Casimir bounds for a Heisenberg magnet in a field on an infinite decorated chain of three sites per cell

Site i has spin sᵢ and spin vector Sᵢ (ħ = 1). H is the sum of h over all shifts of the site numbers by multiples of 3. Enclose the ground-state energy per cell, e₀, for
  (a) h = 3S₁·S₃ + S₁·S₄ + 2S₂·S₃ − (5/2)(S₁ᶻ + S₂ᶻ + S₃ᶻ), with all spins 1/2
  (b) h = 3S₁·S₃ − S₁·S₄ − S₂·S₃ − (7/2)(S₁ᶻ + S₂ᶻ + S₃ᶻ), with all spins 1
  (c) h = 3S₁·S₃ + S₁·S₄ + S₂·S₃ − 9(S₁ᶻ + S₂ᶻ + S₃ᶻ), with spin 3/2 on site 1; 2 on sites 2 and 3

Bounds are rounded outwards (lower ones down, upper ones up). Percentages come from the rounded numbers as printed.

(a) Giving each term its own lowest eigenvalue, e₀ ≥ −33/4. Larger blocks can do better, and the addition of angular momenta solves some of them. Translates of a term count as the same term.

If the spins of two groups of sites add up to p ≥ q, the scalar product of their spin vectors is at least −q(p + 1). Two groups of sites whose spins add up to p and q have, at total spin S, a scalar product of at least [S(S+1) − p(p+1) − q(q+1)]/2. When a block's field μ equals one of its allowed values of S, S(S+1)/2 − μS is least there. Allowing single bonds to take shares of the field, write h as the sum of the left sides in
  (1/2)(−S₂ᶻ) ≥ −1/4
  S₄·S₁ − (S₁ + S₄)ᶻ ≥ (2 − 2·(3/4))/2 − 1 = −3/4
  (5/2)S₁·S₃ ≥ −(5/2)·(1/2)·(3/2) = −15/8
  (1/2)[S₁·S₃ − (S₁ + S₃)ᶻ] ≥ (1/2)[(2 − 2·(3/4))/2 − 1] = −3/8
  2[S₂·S₃ − (S₂ + S₃)ᶻ] ≥ 2[(2 − 2·(3/4))/2 − 1] = −3/2
The shared terms add up: −1/2 − 2 = −5/2 for S₂ᶻ, S₃ᶻ; −1·2 − 1/2 = −5/2 for S₁ᶻ; 5/2 + 1/2 = 3 for S₁·S₃. So e₀ ≥ −19/4 = −4.75.

Allowing stars (a site with some of its neighbours), write h as the sum of the left sides in
  (1/2)S₁·S₃ ≥ −(1/2)·(1/2)·(3/2) = −3/8
  (1/2)S₄·(S₁ + S₆ + S₇) ≥ −(1/2)·(1/2)·(5/2) = −5/8
  (1/3)S₃·(S₁ + S₂) ≥ −(1/3)·(1/2)·2 = −1/3
  (5/3)[S₃·(S₁ + S₂) − (3/2)(S₁ + S₂ + S₃)ᶻ] ≥ (5/3)[(15/4 − 3/4 − 2)/2 − 9/4] = −35/12
Here 1/2 + 1/2 + 1/3 + 5/3 = 3 for S₁·S₃; (1/2)·2 = 1 for S₁·S₄; 1/3 + 5/3 = 2 for S₂·S₃; −(5/3)·(3/2) = −5/2 for S₃ᶻ, S₁ᶻ, S₂ᶻ. So e₀ ≥ −17/4 = −4.25.

For an upper bound, take the state, repeated every three sites, with
  S₁ + S₂ (spin 1) and S₃ coupled to spin 1/2 up, with scalar product −1 and ⟨S₁ᶻ⟩ = ⟨S₂ᶻ⟩ = 1/3, ⟨S₃ᶻ⟩ = −1/6
In a group of sites at its largest spin p, Sᵢ acts as sᵢ/p times the group's spin, and an inner bond gives sᵢsⱼ. The moments follow from a rule: if spins p and q are coupled to total spin S with Sᶻ = S, the first has the mean z component [S(S+1) + p(p+1) − q(q+1)]/(2S + 2). A bond between separate factors of the state gives ⟨Sᵢᶻ⟩⟨Sⱼᶻ⟩. This gives ⟨h⟩ = 3·(−1/2) + (1/3)·(1/3) + 2·(−1/2) − (5/2)·(1/2) = −131/36 ≤ −3.6388.

Hence −4.25 ≤ e₀ ≤ −3.6388, a gap of 17% of the trial energy's depth below the spectrum's mean (at 0). A ring of 12 sites gives −3.812 (uncertified).

(b) Term by term, e₀ ≥ −37/2.

Allowing single bonds to take shares of the field, write h as the sum of the left sides in
  −S₁·S₄ ≥ −1
  −S₂·S₃ ≥ −1
  (7/2)(−S₂ᶻ) ≥ −7/2
  (5/2)[S₁·S₃ − (S₁ + S₃)ᶻ] ≥ (5/2)[(2 − 2·2)/2 − 1] = −5
  (1/2)[S₁·S₃ − 2(S₁ + S₃)ᶻ] ≥ (1/2)[(6 − 2·2)/2 − 4] = −3/2
Here 5/2 + 1/2 = 3 for S₁·S₃; −5/2 − (1/2)·2 = −7/2 for S₁ᶻ, S₃ᶻ. So e₀ ≥ −12. Allowing stars gains nothing.

For an upper bound, take the state, repeated every three sites, with
  S₁ and S₃ coupled to spin 1 up, with scalar product −1 and ⟨S₁ᶻ⟩ = ⟨S₃ᶻ⟩ = 1/2
  S₂ᶻ = 1
This gives ⟨h⟩ = 3·(−1) − (1/2)·(1/2) − 1/2 − (7/2)·2 = −43/4 = −10.75.

Hence −12 ≤ e₀ ≤ −10.75, a gap of 12% of the trial energy's depth below the spectrum's mean (at 0).

(c) Term by term, e₀ ≥ −291/4.

Allowing single bonds to take shares of the field, write h as the sum of the left sides in
  5(−S₂ᶻ) ≥ −10
  S₄·S₁ − 2(S₁ + S₄)ᶻ ≥ (6 − 2·(15/4))/2 − 4 = −19/4
  (5/2)[S₁·S₃ − (3/2)(S₁ + S₃)ᶻ] ≥ (5/2)[(15/4 − 15/4 − 6)/2 − 9/4] = −105/8
  (1/2)[S₁·S₃ − (5/2)(S₁ + S₃)ᶻ] ≥ (1/2)[(35/4 − 15/4 − 6)/2 − 25/4] = −27/8
  S₂·S₃ − 4(S₂ + S₃)ᶻ ≥ (20 − 2·6)/2 − 16 = −12
Here −5 − 1·4 = −9 for S₂ᶻ; −1·4 − (5/2)·(3/2) − (1/2)·(5/2) = −9 for S₁ᶻ; 5/2 + 1/2 = 3 for S₁·S₃; −(5/2)·(3/2) − (1/2)·(5/2) − 1·4 = −9 for S₃ᶻ. So e₀ ≥ −173/4 = −43.25. Allowing stars gains nothing.

For an upper bound, take the state, repeated every three sites, with
  S₃ and S₁ coupled to spin 3/2 up, with scalar product −3 and ⟨S₁ᶻ⟩ = 3/10, ⟨S₃ᶻ⟩ = 6/5
  S₂ᶻ = 2
This gives ⟨h⟩ = 3·(−3) + (3/10)·(3/10) + 2·(6/5) − 9·(7/2) = −38.01.

Hence −43.25 ≤ e₀ ≤ −38.01, a gap of 14% of the trial energy's depth below the spectrum's mean (at 0).